A two-dimensional donor in a magnetic field, with a flux line: moment bounds

In effective atomic units H = ½(p + A)² − 1/r in the continuum plane, with A_φ = 2r + (1/3)/r and no spin. Enclose E, the lowest level that goes as e^(imφ) with m = −3 and vanishes at the origin.

Bounds are rounded outwards (lower ones down, upper ones up). Gaps and percentages come from the printed numbers.

The radial potential is (32/9)/r² − 1/r − 16/3 + 2r². Without the charge, the lowest radial function is g = r^(8/3) exp(−r²), at 2. Write E = 2 − b. Then b > 0, and dropping the r² term gives b ≤ 7996/1083.

The true radial function ψ is positive, so μⱼ = ∫rʲgψ dr are moments of a positive measure. Testing the equation against rʲg gives (b + 2j)μⱼ₊₁ = μⱼ + ½j(j + 16/3)μⱼ₋₁. From μ₀ = 1,
  μ₁ = 1/b
  μ₂ = (μ₁ + (19/6)μ₀)/(b + 2) = (6 + 19b)/[6b(2 + b)]
  μ₃ = (μ₂ + (22/3)μ₁)/(b + 4) = (94 + 63b)/[6b(2 + b)(4 + b)]
  μ₄ = (μ₃ + (25/2)μ₂)/(b + 6) = (788 + 2176b + 475b²)/[12b(2 + b)(4 + b)(6 + b)]
  μ₅ = (μ₄ + (56/3)μ₃)/(b + 8) = (65532 + 59392b + 8481b²)/[36b(2 + b)(4 + b)(6 + b)(8 + b)]
  μ₆ = (μ₅ + (155/6)μ₄)/(b + 10) = (1108184 + 2939164b + 943242b² + 73625b³)/[72b(2 + b)(4 + b)(6 + b)(8 + b)(10 + b)]

So every Hankel determinant of the moments is positive. Each is cleared of positive factors here, and solved within the interval left so far.
  μ₀μ₂ − μ₁²: −12 + 19b² > 0, so b ≥ 0.79471.
  μ₁μ₃ − μ₂²: 984 + 372b − 1294b² − 361b³ > 0, so b ≤ 0.90264.
  3×3, from μ₀ to μ₄: 19296 − 24912b − 99408b² + 5160b³ + 98342b⁴ + 43627b⁵ + 5054b⁶ > 0, so b ≥ 0.83844.
  3×3, from μ₁ to μ₅: 66669120 + 114050304b − 8950512b² − 128789952b³ − 115796212b⁴ − 43152752b⁵ − 7090909b⁶ − 420204b⁷ > 0, so b ≤ 0.84262.

To illustrate, take b a little off the final result. At b = 0.83, μ₁ to μ₄ are 1.20482, 1.54469, 2.14908 and 3.14169, and the matrix from μ₀ has pivots 1.00, 0.0931 and −0.14. At b = 0.85, μ₁ to μ₅ are 1.17647, 1.52391, 2.09306, 3.08641 and 4.76350, and the matrix from μ₁ has pivots 1.18, 0.119 and −0.14. So both are excluded.

Exact root isolation continues this, with abs(b) taken at the last upper bound:
last moment | degree in b | b ≥ | b ≤ | gap/abs(b) | seconds
μ₂ | 2 | 0.7 | 7.4 | 8.0 | 0.005
μ₃ | 3 | 0.79 | 0.91 | 0.14 | 0.002
μ₄ | 6 | 0.838 | 0.903 | 0.077 | 0.002
μ₅ | 7 | 0.8384 | 0.8427 | 0.0051 | 0.003
μ₆ | 12 | 0.8405 | 0.8427 | 0.0026 | 0.005
μ₇ | 14 | 0.84051 | 0.84072 | 2.5e-4 | 0.008
μ₈ | 20 | 0.840619 | 0.840713 | 1.1e-4 | 0.01
μ₉ | 22 | 0.840619 | 0.840631 | 1.4e-5 | 0.01
μ₁₀ | 30 | 0.8406260 | 0.8406308 | 5.7e-6 | 0.03
μ₁₁ | 33 | 0.84062603 | 0.84062667 | 7.6e-7 | 0.04
So 1.15937333 ≤ E ≤ 1.15937397. First-order theory gives b ≈ √2·Γ(19/6)/Γ(11/3) ≈ 0.8266, which understates the binding by 1.7%.